Weighted clusters for the spin-1 XY model on a modulated square lattice, J = (1, −0.5, 1, 0.6), Δ = 0

Spins 1 sit on an infinite square lattice with a periodic pattern of couplings. Its 2D cell has seven sites (A1, A2, B1, B2, C1, C2, D), and B2(1,0) is B2 shifted by (1,0) cells. Each cell's 14 bonds form four symmetry classes:
class 1, J₁ = 1: A1–B2, A1–B2(1,0), A2–B1, A2–B1(1,0) (making chains)
class 2, J₂ = −0.5: A1–C1, A1–C1(1,0), A2–C2, A2–C2(−1,0) (making chains)
class 3, J₃ = 1: C1–C2, C1–C2(−1,0) (making chains)
class 4, J₄ = 0.6: B1–D, B1–D(−1,0), B2–D(0,−1), B2–D(1,−1) (making one-dimensional strands)
H = Σ J (SˣᵢSˣⱼ + SʸᵢSʸⱼ + Δ SᶻᵢSᶻⱼ) counts each bond once, with Δ = 0 and ħ = 1. Bound the ground-state energy per site, e.

Bounds are rounded outwards (lower ones down, upper ones up), and the levels in the term-by-term sum down. Unless stated otherwise, gaps and percentages come from the printed numbers.

Let t₁, t₂, t₃, t₄ be the means of ⟨SˣSˣ + SʸSʸ⟩ over each class and z₁, z₂, z₃, z₄ those of ⟨SᶻSᶻ⟩ over each class. Then e = (4/7)t₁ − (2/7)t₂ + (2/7)t₃ + (12/35)t₄. One bond splits by its total Sᶻ, with levels ±√2, 0, −1, 1, 0 in classes 1 and 3; ±√0.5, 0, 0.5, −0.5, 0 in class 2; ±√0.72, 0, −0.6, 0.6, 0 in class 4. Term by term, e ≥ −(6/7) × 1.4143 − (4/7) × 0.7072 − (4/7) × 0.8486 > −2.1013.

Any state bounds e from above. These repeat a unit along the given cell vectors, perhaps with commuting or disjoint gates on top, so that interval arithmetic can evaluate them on the infinite lattice.
optimized unit | repeated by | e ≤
14 unentangled spins | (1,0) (1,−2) | −1.4857
14 spins with 28 commuting gates exp(−iθSᶻSᶻ), one a bond, in local axes | (1,0) (1,−2) | −1.5429
one 10-site and two 9-site clusters | (2,0) (0,2) | −1.5301
one 10-site and two 9-site clusters joined by eight 3-site and two 2-site gates | (2,0) (1,−2) | −1.5466

For Anderson's cluster bound, spread one cell's total couplings, 4 for t₁, −2 for t₂, 2 for t₃, 2.4 for t₄, 0 for z₁, 0 for z₂, 0 for z₃ and 0 for z₄, over the matching terms in a cluster, to make an operator W. Averaged over its symmetry copies, ⟨W⟩ = 7e in the ground state, so e ≥ λ/7 for its lowest eigenvalue λ. The weights can be tuned, and other terms added with weights that cancel over equivalent places, since neither changes that average. These are two of 8 clusters tried with tuned weights, each the best trade-off of bound and simplicity in its size range:
I, B1 with its four neighbours and three further sites: B1, A2, A2(−1,0), C2(−1,0), D, D(−1,0), C1, C1(−1,0)
II, B1 with its four neighbours and four further sites: B1, A2, A2(−1,0), C2(−1,0), D, D(−1,0), B2(−1,1), C1, C1(−1,0)

The table has certified lower bounds on e, with the number of free weights in brackets. The gap is from a row's best bound to the best trial state's energy, relative to that energy's magnitude, 1.5466.
cluster | sites | bonds by class | equal weights | tuned weights | added one- and two-site terms | gap | seconds
I | 8 | 2+2+2+2 | −1.6255 | none free | −1.6245 (1) | 5.0% | 0.9
II | 9 | 2+2+2+4 | −1.6359 | −1.6196 (2) | −1.6178 (5) | 4.6% | 13
On II, tuned weights close 18% of the gap from −1.6359 and added one- and two-site terms 2.0%.

Number the sites of II from 1 to 9. Each row's terms share its weight evenly.
for | terms | equal weight | mean in a ground state of that W | tuned weight
t₁ | 1–2, 1–3 | 4 | −1.136 | 4
t₂ | 2–4, 3–4 | −2 | 1.045 | −2
t₃ | 4–8, 4–9 | 2 | −1.123 | 2
t₄ | 1–5, 1–6 | 1.2 | −0.977 | 2.2
t₄ | 5–7, 6–7 | 1.2 | −1.165 | 0.2
z₁ | 1–2, 1–3 | 0 | −0.166 | 0
z₂ | 2–4, 3–4 | 0 | −0.092 | 0
z₃ | 4–8, 4–9 | 0 | −0.137 | 0
z₄ | 1–5, 1–6 | 0 | −0.058 | 0
z₄ | 5–7, 6–7 | 0 | −0.198 | 0
Equal weights let t₄ be −1.165 on 5–7 but −0.977 on the equivalent 1–5. Tuning gives these two terms the weights 0.10 and 1.1, and both means become −1.066 in a mixture of the tuned W's lowest states. For total Sᶻ = 0, 1, 2, 3, 4, W's lowest levels are −11.3371, −11.2911, −11.1272, −10.7899, −10.2235, and no other sector goes below the least of them. With these rounded weights, interval Cholesky factorization proves W ≥ −11.3372, so e ≥ −1.6196.

That optimum still tells apart operators that the lattice makes equivalent. Added terms equalize the sets (a) and (b) in turn, each the best of up to four tried, using two of the three further free weights.
set | added terms | mean just before its turn | weight
(a) | (Sᶻ₁)² | 0.497 | 0.1
(a) | (Sᶻ₇)² | 0.365 | −0.1
(b) | (Sᶻ₄)² | 0.496 | 0.2
(b) | (Sᶻ₈)², (Sᶻ₉)² | 0.459 | −0.2
The ten earlier weights are now 4, −2, 2, 2.2, 0.2, 0, 0, 0, 0.1, −0.1. With this rounding, W ≥ −11.3248, so e ≥ −1.6179, a gain of 0.0017. With unrounded weights, the two steps bring 68% and 32% of the gain. The table's −1.6178 comes from a separate certificate, with all five free weights tuned to seven decimals.

The best lower bound is the table's entry for II with added one- and two-site terms, whose certificate isn't printed. So −1.6178 ≤ e ≤ −1.5466, which is 0.0609 to 0.1321 below the unentangled state's −1.4857. Quantum Monte Carlo on 924 sites at temperature 1/20 gives an uncertified −1.5594 ± 0.0005, 82% of the way from the lower bound to the upper.
uncertified mean | optimum of cluster II | best trial state | difference × coefficient in e
t₁ | −1.1098 | −1.0678 | 0.0240
t₂ | 1.0469 | 0.9758 | 0.0203
t₃ | −1.1116 | −1.0753 | 0.0104
t₄ | −1.0700 | −1.0221 | 0.0164
z₁ | −0.1359 | −0.0987 | 0.0000
z₂ | −0.0878 | −0.0245 | 0.0000
z₃ | −0.1311 | −0.1024 | 0.0000
z₄ | −0.0959 | −0.0565 | 0.0000
The last column adds up to 0.0711, which differs from cluster II's gap of 0.0712 owing to rounding.

Reusing cluster I, without added terms, at other values of Δ gives these bounds, beside some of its uncertified means:
Δ | e ≥ | z₁ | z₂ | z₃ | z₄
−0.6 | −1.5691 | −0.08 | −0.14 | −0.07 | −0.09
−0.4 | −1.5834 | −0.10 | −0.12 | −0.10 | −0.09
−0.2 | −1.6025 | −0.12 | −0.11 | −0.12 | −0.10
0.2 | −1.6524 | −0.15 | −0.07 | −0.16 | −0.10
0.4 | −1.6834 | −0.16 | −0.05 | −0.18 | −0.11
0.8 | −1.7617 | −0.21 | 0.01 | −0.26 | −0.12
Used as a trial state at another Δ, the original ground state has energy e + ((4/7)z₁ − (2/7)z₂ + (2/7)z₃ + (12/35)z₄)(Δ), which can't be below that row's bound. Since e ≤ −1.5466, Δ = 0.8 gives (4/7)z₁ − (2/7)z₂ + (2/7)z₃ + (12/35)z₄ ≥ (−1.7617 + 1.5466)/0.8 ≥ −0.269 and Δ = −0.6 gives (4/7)z₁ − (2/7)z₂ + (2/7)z₃ + (12/35)z₄ ≤ (−1.5691 + 1.5466)/(−0.6) ≤ 0.038.